Klein–Gordon levels of a spinless particle in a Coulomb potential with a Gaussian well, from both sides

In the continuum in three dimensions (ħ = c = 1, unit mass), (E − V)²ψ = (1 − ∇²)ψ with V = −0.35/r − 0.3e^(−0.5r²). The less singular solution is taken at r = 0. Bound the lowest positive E for ℓ = 0, ℓ = 1 and ℓ = 2. Errors are relative to the binding energy 1 − E.

Bounds are rounded outwards (lower ones down, upper ones up). Errors come from the printed numbers.

In each sector, and for any φ(r), completing a square gives 1 − ∇² ≥ M = 1 + φ′ + (2ℓ + 2)φ/r − φ². A solution needs (E − V)² ≥ M somewhere, and V ≤ 0, so E ≥ inf L with L = V + √M. From above, a trial energy E < 1 is at or above the level once ⟨(E − V)²⟩ ≥ 1 + ⟨p²⟩ in some state, so any reduced radial function u gives E ≤ ⟨V⟩ + √(1 + ⟨p²⟩ − ⟨V²⟩ + ⟨V⟩²). From a simple start, and with coefficients from convex optimization, each step adds the term that does best and can be rounded and proved in interval arithmetic, with near ties going to the shorter formula. A few of the others, picked by rank, are compared with it, using unrounded and uncertified optima. The tables give L at a few radii, the lower bound's error, and the time to round and prove it. Errors are measured from the middle of a validated node count's interval.

Take ℓ = 0.
1. With φ = 0.15/r + 0.6, M = 0.1275/r² + 1.02/r + 0.64 and L ≥ 0.798, tightest at r ≈ 0.80 and ∞.
2. Adding r e^(−0.5r) removes 81% of the error. That gain would be 99% as large with r/(4 + r²) and 6.8% with 1/√r. With φ = 0.15/r + 0.43 + 0.312r e^(−0.5r), M = 0.1275/r² + 0.731/r + 0.8151 + 0.8424e^(−0.5r) − 0.42432r e^(−0.5r) − 0.097344r²e^(−r) and L ≥ 0.84, tightest at r ≈ 0.71 and 3.8.
3. Adding r e^(−r) removes 37% of the error. That gain would be 96% as large with r/(25 + r²) and 22% with 1/√r. With φ = 0.16/r + 0.37 + 0.328r e^(−0.5r) + 0.16r e^(−r), M = 0.1344/r² + 0.6216/r + 0.8631 + 0.87904e^(−0.5r) − 0.40672r e^(−0.5r) + 0.4288e^(−r) − 0.2784r e^(−r) − 0.107584r²e^(−r) − 0.10496r²e^(−1.5r) − 0.0256r²e^(−2r) and L ≥ 0.8437, tightest at r ≈ 0.16, 1.1 and 3.2.
4. Adding r e^(−2r) removes 66% of the error. That gain would be 94% as large with r/(4 + r²) and 7.8% with r/√(4 + r²). With φ = 0.143/r + 0.53 + 0.06r e^(−0.5r) + 0.417r e^(−r) − 0.577r e^(−2r), φ′ + 2φ/r = 0.143/r² + 1.06/r + 0.03(6 − r)e^(−0.5r) + 0.417(3 − r)e^(−r) + 0.577(2r − 3)e^(−2r) and L ≥ 0.8478, tightest at r ≈ 0.39, 1.4, 3.0 and ∞.
A node count gives 0.849888 < E < 0.849889.
step | L(0.2) | L(0.7) | L(1.6) | L(3.2) | L(6) | error | time
1 | 0.944 | 0.801 | 0.850 | 0.874 | 0.844 | 35% | 50 ms
2 | 0.8438 | 0.8401 | 0.8575 | 0.8434 | 0.8620 | 6.6% | 0.1 s
3 | 0.8458 | 0.8505 | 0.8470 | 0.8439 | 0.8795 | 4.1% | 0.2 s
4 | 0.8591 | 0.8501 | 0.8482 | 0.8481 | 0.8601 | 1.4% | 0.3 s
u = r e^(−0.74r) has ⟨p²⟩ = 0.5476, ⟨V⟩ ≈ −0.34663 and ⟨V²⟩ ≈ 0.22758, so the root is about 1.20007 and E ≤ 0.8535 (2.4%). u = r^0.88 e^(−0.654r) has ⟨p²⟩ ≈ 0.562784, ⟨V⟩ ≈ −0.345659 and ⟨V²⟩ ≈ 0.252053, so the root is about 1.195914 and E ≤ 0.85026 (0.25%). The Schrödinger level, near 0.9027 with its rest mass, is too high by about 35%.

Take ℓ = 1.
1. With φ = 0.33/r + 0.163, M = 0.8811/r² + 0.54442/r + 0.973431 and L ≥ 0.9831, tightest at r ≈ 11.
2. Adding r/(4 + r²) removes 75% of the error. That gain would be 96% as large with r/√(100 + r²). With φ = 0.8/r + 0.178 − 0.714r/(4 + r²), M = 1.76/r² + 0.4272/r + 0.968316 − 2.4276/(4 + r²) + 0.254184r/(4 + r²) + 0.918204r²/(4 + r²)² and L ≥ 0.98392, tightest at r ≈ 8.6.
3. Adding e^(−2r) removes 52% of the error. That gain would be 89% as large with r/√(0.25 + r²). With φ = 0.62/r + 0.1777 − 0.549r/(4 + r²) − 2.1e^(−2r), M = 1.4756/r² + 0.490452/r + 0.96842271 − 2.06424/(4 + r²) + 0.1951146r/(4 + r²) + 0.796599r²/(4 + r²)² − 5.796e^(−2r)/r + 4.94634e^(−2r) − 2.3058r e^(−2r)/(4 + r²) − 4.41e^(−4r) and L ≥ 0.98406, tightest at r ≈ 33.
A node count gives 0.98419146 < E < 0.98419147.
step | L(3) | L(7.4) | L(13) | L(20) | L(30) | error | time
1 | 0.9993 | 0.9838 | 0.9833 | 0.9839 | 0.9846 | 6.9% | 50 ms
2 | 0.98774 | 0.98394 | 0.98394 | 0.98395 | 0.98396 | 1.7% | 0.1 s
3 | 0.98935 | 0.98407 | 0.98407 | 0.98407 | 0.98406 | 0.83% | 0.2 s
u = r² e^(−0.18r) has ⟨p²⟩ = 0.0324, ⟨V⟩ ≈ −0.0316361 and ⟨V²⟩ ≈ 0.0013873, so the root is about 1.0158807 and E ≤ 0.984245 (0.34%). u = r^1.84 e^(−0.17r) has ⟨p²⟩ ≈ 0.03422615, ⟨V⟩ ≈ −0.03253557 and ⟨V²⟩ ≈ 0.00153467, so the root is about 1.01673499 and E ≤ 0.9841995 (0.051%).

Take ℓ = 2.
1. With φ = 0.16/r + 0.113, M = 0.7744/r² + 0.64184/r + 0.987231 and L ≥ 0.99304, tightest at r ≈ 24.
2. Adding e^(−r) removes 98% of the error. That gain would be 99.5% as large with r/(1 + r²). With φ = 0.0277/r + 0.116762 + 0.427e^(−r), M = 0.13773271/r² + 0.6941033852/r + 0.986366635356 + 2.5383442e^(−r)/r − 0.526714748e^(−r) − 0.182329e^(−2r) and L ≥ 0.9931496, tightest at r ≈ 6.1 and 28.
3. Adding r/(1 + r²) removes 78% of the error. That gain would be 96% as large with r/√(400 + r²). With φ = 0.205/r + 0.116833 + 0.33e^(−r) − 0.1802r/(1 + r²), φ′ + 6φ/r = 1.025/r² + 0.700998/r + 0.33(6/r − 1)e^(−r) − 0.1802(7 + 5r²)/(1 + r²)² and L ≥ 0.99315155, tightest at r ≈ 26.
A node count gives 0.9931521040 < E < 0.9931521041.
step | L(10) | L(18) | L(28) | L(41) | L(60) | error | time
1 | 0.99415 | 0.99312 | 0.99306 | 0.99314 | 0.99324 | 1.6% | 50 ms
2 | 0.9931741 | 0.9931527 | 0.9931499 | 0.9931510 | 0.9931528 | 0.037% | 0.2 s
3 | 0.99315656 | 0.99315178 | 0.99315156 | 0.99315159 | 0.99315160 | 0.0081% | 0.3 s
u = r³ e^(−0.12r) has ⟨p²⟩ = 9/625 = 0.0144, ⟨V⟩ ≈ −0.01400020 and ⟨V²⟩ ≈ 0.00023527, so the root is about 1.00715477 and E ≤ 0.9931546 (0.036%). u = r^2.98 e^(−0.117r) has ⟨p²⟩ ≈ 0.0138734859, ⟨V⟩ ≈ −0.0137417959 and ⟨V²⟩ ≈ 0.0002269667, so the root is about 1.0068939150 and E ≤ 0.993152120 (0.00023%).

Without the node counts, the best bounds above put the steps from one of these levels to the next between 0.1338 and 0.1364, and between 0.00895 and 0.00910.